Anticommutators of three-fermion operators for the Hubbard model on a graph of five sites and five bonds

The number of electrons is free. H is the hopping below for each spin, plus U(n↑ − ½)(n↓ − ½) on each site. Enclose the lowest eigenvalue E₀ for
  (a) the hopping (−3c₁†c₂ − 2c₂†c₃ − 3c₂†c₄ − 2c₃†c₄ − 3c₄†c₅ + h.c.), with U = 8
  (b) the hopping (−2c₁†c₂ − c₂†c₃ − c₂†c₄ − c₃†c₄ − 2c₄†c₅ + h.c.), with U = 16, 32, 16, 32, 16 site by site
  (c) the hopping (−c₁†c₂ − 4c₂†c₃ − 3c₂†c₄ − 4c₃†c₄ − c₄†c₅ + h.c.), with U = 8
  (d) the hopping (−4c₁†c₂ − 3c₂†c₃ − c₂†c₄ − 3c₃†c₄ − 4c₄†c₅ + h.c.), with U = 8

Bounds are rounded outwards (lower ones down, upper ones up). Percentages come from the rounded numbers as printed.

(a) For the annihilator χ of one site and spin, let ζ = 2n − 1 for the opposite spin there. Let η be (U/8)ζχ plus each neighbour's annihilator times a share of that bond's hopping. Then η†η + ηη† is the number r², the sum of the squared coefficients. With A = rχ + η and B = rχ − η, A†A + BB† = 2r(r + K), where K is the site's shares of the bonds plus half its interaction. So K ≥ −r. Take
  at c₁, η = ζc₁ − c₂, r² = 1 + 1 = 2
  at c₂, η = ζc₂ − 2c₁ − (3/2)c₃ − (3/2)c₄, r² = 1 + 4 + 9/4 + 9/4 = 19/2
  at c₃, η = ζc₃ − (1/2)c₂ − (1/2)c₄, r² = 1 + 1/4 + 1/4 = 3/2
  at c₄, η = ζc₄ − (3/2)c₂ − (3/2)c₃ − 2c₅, r² = 1 + 9/4 + 9/4 + 4 = 19/2
  at c₅, η = ζc₅ − c₄, r² = 1 + 1 = 2
Each bond's two shares add up to its hopping, so H is the sum of the K over sites and spins, and E₀ ≥ −2(√2 + √38/2 + √6/2 + √38/2 + √2) = −4√2 − √6 − 2√38 ≥ −20.4352.

For an upper bound, use a product of dimers, between which hopping has mean 0. A dimer with hopping t and repulsions U and U′ has the ground-state energy −√(4t² + (U + U′)²/16), and a lone electron has −U/4. Take the dimers 1–2 and 4–5, and one electron on each remaining site. Then E₀ ≤ −√(36 + 16) − √(36 + 16) − 2 = −2 − 4√13 ≤ −16.4222.

Hence −20.4352 ≤ E₀ ≤ −16.4222, a gap of 62% of the trial energy's depth below the level of separate atoms (at −10). Numerically (uncertified) E₀ ≈ −18.5527, so the upper bound has 53% of the slack.

(b) Take
  at c₁, η = 2ζc₁ − (1/2)c₂, r² = 4 + 1/4 = 17/4
  at c₂, η = 4ζc₂ − (3/2)c₁ − (1/2)c₃ − (1/2)c₄, r² = 16 + 9/4 + 1/4 + 1/4 = 75/4
  at c₃, η = 2ζc₃ − (1/2)c₂ − (1/2)c₄, r² = 4 + 1/4 + 1/4 = 9/2
  at c₄, η = 4ζc₄ − (1/2)c₂ − (1/2)c₃ − (3/2)c₅, r² = 16 + 1/4 + 1/4 + 9/4 = 75/4
  at c₅, η = 2ζc₅ − (1/2)c₄, r² = 4 + 1/4 = 17/4
So E₀ ≥ −2(√17/2 + 5√3/2 + 3√2/2 + 5√3/2 + √17/2) = −3√2 − 10√3 − 2√17 ≥ −29.8094.

Take the dimers 1–2 and 4–5, and one electron on each remaining site. Then E₀ ≤ −√(16 + 144) − √(16 + 144) − 4 = −4 − 8√10 ≤ −29.2982.

Hence −29.8094 ≤ E₀ ≤ −29.2982, a gap of 39% of the trial energy's depth below the level of separate atoms (at −28). Numerically E₀ ≈ −29.4346, so the lower bound has 73% of the slack.

(c) Take
  at c₁, η = ζc₁ − (1/2)c₂, r² = 1 + 1/4 = 5/4
  at c₂, η = ζc₂ − (1/2)c₁ − 2c₃ − (3/2)c₄, r² = 1 + 1/4 + 4 + 9/4 = 15/2
  at c₃, η = ζc₃ − 2c₂ − 2c₄, r² = 1 + 4 + 4 = 9
  at c₄, η = ζc₄ − (3/2)c₂ − 2c₃ − (1/2)c₅, r² = 1 + 9/4 + 4 + 1/4 = 15/2
  at c₅, η = ζc₅ − (1/2)c₄, r² = 1 + 1/4 = 5/4
So E₀ ≥ −2(√5/2 + √30/2 + 3 + √30/2 + √5/2) = −6 − 2√5 − 2√30 ≥ −21.4266.

Take the dimers 1–2 and 3–4, and one electron on each remaining site. Then E₀ ≤ −√(4 + 16) − √(64 + 16) − 2 = −2 − 6√5 ≤ −15.4164.

Hence −21.4266 ≤ E₀ ≤ −15.4164, a gap of 111% of the trial energy's depth below the level of separate atoms (at −10). Numerically E₀ ≈ −18.8772, so the upper bound has 58% of the slack.

(d) Take
  at c₁, η = ζc₁ − c₂, r² = 1 + 1 = 2
  at c₂, η = ζc₂ − 3c₁ − 2c₃ − (1/2)c₄, r² = 1 + 9 + 4 + 1/4 = 57/4
  at c₃, η = ζc₃ − c₂ − c₄, r² = 1 + 1 + 1 = 3
  at c₄, η = ζc₄ − (1/2)c₂ − 2c₃ − 3c₅, r² = 1 + 1/4 + 4 + 9 = 57/4
  at c₅, η = ζc₅ − c₄, r² = 1 + 1 = 2
So E₀ ≥ −2(√2 + √57/2 + √3 + √57/2 + √2) = −4√2 − 2√3 − 2√57 ≥ −24.2207.

Take the dimers 1–2 and 4–5, and one electron on each remaining site. Then E₀ ≤ −√(64 + 16) − √(64 + 16) − 2 = −2 − 8√5 ≤ −19.8885.

Hence −24.2207 ≤ E₀ ≤ −19.8885, a gap of 44% of the trial energy's depth below the level of separate atoms (at −10). Numerically E₀ ≈ −22.3457, so the upper bound has 57% of the slack.